Bose–Hubbard model on the kagome bilayer at filling 1

Each site of the infinite kagome bilayer (one layer directly above the other) holds any number of bosons, n = b†b. A site has 4 in-plane bonds and 1 interlayer bond.
H = −Σ_in-plane K_ij − ½ Σ_interlayer K_ij + Σ u_i, with K_ij = b_i†b_j + h.c. and u = 3n(n − 1).
Bound e, the lowest energy per site at mean density ⟨n⟩ = 1.

Bounds and percentage ranges are rounded outwards (lower ends down, upper ends up). Gaps and other percentages come from the printed numbers.

Anderson's bound writes H as a sum of overlapping cluster Hamiltonians h, each at least its lowest level. Single bonds need no chemical potential here. Each h conserves N = Σ n, so small N can be diagonalized (levels at or near the minimum are rounded down, to certified floors). For the tail of large N, h is bounded by a sum of one-site floors, since ±K_ij ≤ n_i + n_j.
An in-plane bond has h = −K₁₂ + (2/9)(u₁ + u₂). On |1, 1⟩, |2, 0⟩ (symmetrized) it is [0, −2; −2, 4/3]. For N = 0…3 the lowest levels are 0, −1, −1.4416, −1.239. For whole n the floor is (2/3)n² − (5/3)n ≥ 0.6n − 28/15 on each end, so h ≥ 0.6N − 56/15, which is at least −1.3334 from N = 4 on.
An interlayer bond has 1/2 times the h of an in-plane bond.
So e ≥ 2 × (−1.4416) + 1/2 × (−0.7208) ≥ −3.244.

For the star of bonds around a site, let h be 0.57u − 0.11n at the centre, plus the mean of 0.39u + 0.38n − 2K over its 4 in-plane neighbours, plus 0.04u + 0.09n − 0.25K for its interlayer neighbour. For N = 0…9 the lowest levels are 0, −1.043, −1.589, −1.947, −2.171, −2.283, −2.2961, −2.213, −2.035, −1.763, and none is below −1.400 from there to N = 13. For whole n the floor is 1.71n² − 4.07n ≥ 0.7n − 3.06 on the centre, 0.2925n² − 0.6975n ≥ 0.7n − 1.625 on each of 4 tips and 0.12n² − 0.28n ≥ 0.7n − 2 on one tip, so h ≥ 0.7N − 11.56, which is at least −1.76 from N = 14 on. The stars add up to H with u replaced by u + 0.36n, so e ≥ −0.36 − 2.2961 ≥ −2.657.

Trial states bound e from above. The best Gutzwiller product of one-site states that was found has probabilities P(0), P(1), … ≈ 0.239, 0.545, 0.195, 0.020, 0.001, <0.001, … with |⟨b⟩| = 0.94. From its unrounded amplitudes, on-site energy 1.572 and hopping −3.975 give e ≤ −2.403. Products of clusters of 2 sites, holding 1/4 of the in-plane bonds, give −2.417. Those of 3 sites, holding 1/2 of the in-plane bonds, give −2.437.

In the table, a cluster's bonds first have equal weights within a class, each with its share of its ends. Then each u, n and bond gets its own weight. The chemical potential is optimized for every entry. Sectors up to the listed N (lower for a row's smaller clusters) are certified one by one, on symmetric states, which hold the lowest level by Perron–Frobenius. A star's rim is the bonds among its tips. Gaps from the reweighted bounds to −2.437 are relative to T = 3.98, the size of the hopping energy in the cluster product.
clusters | sites | N ≤ | states in the largest sector | e ≥ (equal) | e ≥ (reweighted) | gap | seconds
bonds | 2, 2 | 24 | 13 | −3.244 | −3.244 | 20% | 0.2
triangles + interlayer bonds | 3, 2 | 7 | 8 | −2.966 | −2.961 | 13% | 0.08
4-rings | 4 | 8 | 45 | −2.967 | −2.967 | 13% | 0.05
stars | 6 | 15 | 1333 | −2.663 | −2.656 | 5.5% | 1
stars with their rims | 6 | 15 | 2578 | −2.687 | −2.656 | 5.5% | 1

Once averaged over the lattice's symmetries, a state has the same ⟨n⟩, ⟨u⟩ and ⟨K⟩ throughout each class, and reweighting exploits that. The optimum of the equally weighted stars with their rims has these uncertified averages:
part | averages | its best share of the class's u or K
α: 1 site of degree 5 | ⟨n⟩ = 0.99, ⟨u⟩ = 1.44 | 0.56
β: 4 sites of degree 2 | ⟨n⟩ = 1.01, ⟨u⟩ = 1.37 | 0.40
γ: 1 site of degree 1 | ⟨n⟩ = 0.99, ⟨u⟩ = 1.15 | 0.04
4 in-plane bonds α–β | ⟨K⟩ = 1.79 | 0.97
1 interlayer bond α–γ | ⟨K⟩ = 1.75 | 1.00
2 in-plane bonds β–β | ⟨K⟩ = 1.86 | 0.03
After reweighting, ⟨u⟩ = 1.41 on sites, ⟨K⟩ = 1.81 on in-plane bonds and ⟨K⟩ = 1.78 on interlayer bonds. Leaving the weights of n, of u or of the bonds unoptimized gives −2.658, −2.680 or −2.682. With all weights free, also making equivalent sites agree on every P(n) up to n = 4 adds nothing visible. At the reweighted optimum (−2.656) the 6-site cluster has N = 6, and P(n) ≈ 0.220, 0.575, 0.191, 0.014, <0.001, … on a site of degree 5, against 0.235, 0.551, 0.194, 0.019, 0.001, <0.001, … in the cluster product. Thus −2.656 ≤ e ≤ −2.437, and the Gutzwiller bound is too high by 0.85% to 6.4% of T.

With the hopping scaled by s, using reweighted stars with their rims:
s | e ≥ | Gutzwiller e ≤ | its largest |⟨b⟩|
1/4 | −0.146 | −0.006 | 0.37
1/2 | −0.766 | −0.569 | 0.83
3/4 | −1.665 | −1.438 | 0.91
5/4 | −3.690 | −3.416 | 0.96
3/2 | −4.748 | −4.457 | 0.97
2 | −6.905 | −6.586 | 0.98
As e is concave in s, the true hopping energy at s = 1 is at least (−6.905 + 2.437)/1 = −4.468 and at most (−2.437 + 0.766)/0.5 = −3.342.